Bottom of the lowest band, from local energies, in a tetragonal lattice with space group P4₂/mnm

A particle in the infinite continuum has H = −∇² + V, where

V = 0.6 C₁ + 0.6 C₂
C₁ = cos x cos z + cos y cos z
C₂ = sin x sin y cos z

The coordinates are the phases bᵢ·r of the cell's reciprocal basis, so ∇² = ∂x² + ∂y² + 0.25∂z², with energies in units of ħ²b₁²/2m. Reciprocal vectors G = (h, j, l) have integer entries, and |G|² = h² + j² + 0.25l². Bound the least energy E₀, which is measured from V's mean.

Bounds are rounded outwards (lower ones down, upper ones up). Percentages come from the printed numbers.

Term by term V ≥ −(0.6×2 + 0.6×1) = −1.8, and subdividing the cell proves V ≥ v = −1.21. To improve on E₀ ≥ −1.21, write H = (∇ + ∇S)†·(∇ + ∇S) + ε, with S real and periodic. Here ε = V + ∇²S − |∇S|² is the local energy of exp(−S). The first term is nonnegative and annihilates exp(−S), so min ε ≤ E₀ ≤ max ε (Barta).

Build S from C₁ and C₂. Each symmetrized wave C below has −∇²C = tC, so its coefficient in ∇Cᵢ·∇Cⱼ is that in CᵢCⱼ times (tᵢ + tⱼ − t)/2.

wave | t | size at most
C₁ | 1.25 | 2
C₂ | 2.25 | 1
C₃ = cos 2z | 1 | 1
C₄ = cos x cos y | 2 | 1
C₅ = cos x cos y cos 2z | 3 | 1
C₆ = cos 2x + cos 2y | 4 | 2
C₇ = sin 2x sin y + sin x sin 2y | 5 | 2
C₈ = cos 2x cos 2z + cos 2y cos 2z | 5 | 2
C₉ = sin 2x sin y cos 2z + sin x sin 2y cos 2z | 6 | 2
C₁₀ = cos 2x cos 2y | 8 | 1
C₁₁ = cos 2x cos 2y cos 2z | 9 | 1

C₁² = 1/2 + (1/2) C₃ + C₄ + C₅ + (1/4) C₆ + (1/4) C₈, so |∇C₁|² = 5/8 + (3/8) C₃ + (1/4) C₄ − (1/4) C₅ − (3/16) C₆ − (5/16) C₈
C₁C₂ = (1/4) C₇ + (1/4) C₉, so ∇C₁·∇C₂ = −(3/16) C₇ − (5/16) C₉
C₂² = 1/8 + (1/8) C₃ − (1/8) C₆ − (1/8) C₈ + (1/8) C₁₀ + (1/8) C₁₁, so |∇C₂|² = 9/32 + (7/32) C₃ − (1/32) C₆ + (1/32) C₈ − (7/32) C₁₀ − (9/32) C₁₁

For S = s₁C₁ + s₂C₂, ε has mean −0.625 s₁² − 0.28125 s₂², and its terms include C₁ times 0.6 − 1.25 s₁ and C₂ times 0.6 − 2.25 s₂.

The coefficients 0.48 and 4/15 would make ∇²S cancel V. Tuned for a term-by-term estimate, S = 0.4 C₁ + 0.26 C₂ gives
ε = −0.1190125 + 0.1 C₁ + 0.015 C₂ − 0.0747875 C₃ − 0.04 C₄ + 0.04 C₅ + 0.0321125 C₆ + 0.039 C₇ + 0.0478875 C₈ + 0.065 C₉ + 0.0147875 C₁₀ + 0.0190125 C₁₁.
The waves add up to at most 0.7716 in size, so E₀ ≥ −0.891.

Tuned for the true minimum, S = 0.35 C₁ + 0.2 C₂ gives
ε = −0.0878125 + 0.1625 C₁ + 0.15 C₂ − 0.0546875 C₃ − 0.030625 C₄ + 0.030625 C₅ + 0.02421875 C₆ + 0.02625 C₇ + 0.03703125 C₈ + 0.04375 C₉ + 0.00875 C₁₀ + 0.01125 C₁₁.
At (π/2, π/2, π), ε ≈ −0.395, and subdivision proves −0.398 ≤ ε ≤ 0.33 everywhere.

Since min ε is concave in S, it can be maximized numerically, and then proved by subdivision. The listed waves join S in order of their terms' sizes in the last ε above. The shortfall is measured from the upper end of −0.17086 ≤ E₀ ≤ −0.17085, which Ritz's method and a Schur complement give in 698 fully symmetric functions (the ground state is positive, so it has that symmetry).

waves in S | rounded coefficients of C₁, C₂ | E₀ ≥ | relative shortfall | time
C₁ and C₂ | 0.35, 0.20 | −0.398 | 133% | 55 ms
+ C₈, C₉ | 0.45, 0.25 | −0.294 | 72% | 0.2 s
+ C₃, C₆, C₇ | 0.45, 0.26 | −0.234 | 37% | 0.6 s
+ C₄, C₅, C₁₀, C₁₁ | 0.44, 0.25 | −0.216 | 26% | 2.7 s
+ 11 more from the previous row's ε | 0.47, 0.26 | −0.185 | 8.3% | 0.8 s
+ 22 more from the previous row's ε | 0.48, 0.27 | −0.1731 | 1.3% | 1.7 s

Second-order perturbation theory gives −0.6²×(1/2)/1.25 − 0.6²×(1/8)/2.25 ≈ −0.1640, which is provably too high, by about 4.0% of |E₀|.

Scale V by λ, and compare the first row's bound and relative shortfall with those of the Schur complement on the 5 functions of least t, which lowers λV among the rest to a floor proved afresh for each λ. Barta's bounds use the unrounded coefficients.

λ | E₀ at most | floor of λV | rounded coefficients in S | Barta | Schur
0.25 | −0.0102870 | −0.301 | 0.11, 0.064 | −0.0345 (235%) | −0.0102892 (0.021%)
1 | −0.17085 | −1.21 | 0.35, 0.20 | −0.398 (133%) | −0.1734 (1.5%)
4 | −2.23 | −4.81 | 0.84, 0.50 | −2.84 (27%) | −2.93 (31%)
16 | −13.97 | −19.3 | 1.8, 1.1 | −14.93 (6.9%) | −19.4 (39%)

Barta's bound is the higher only at λ = 4 and 16.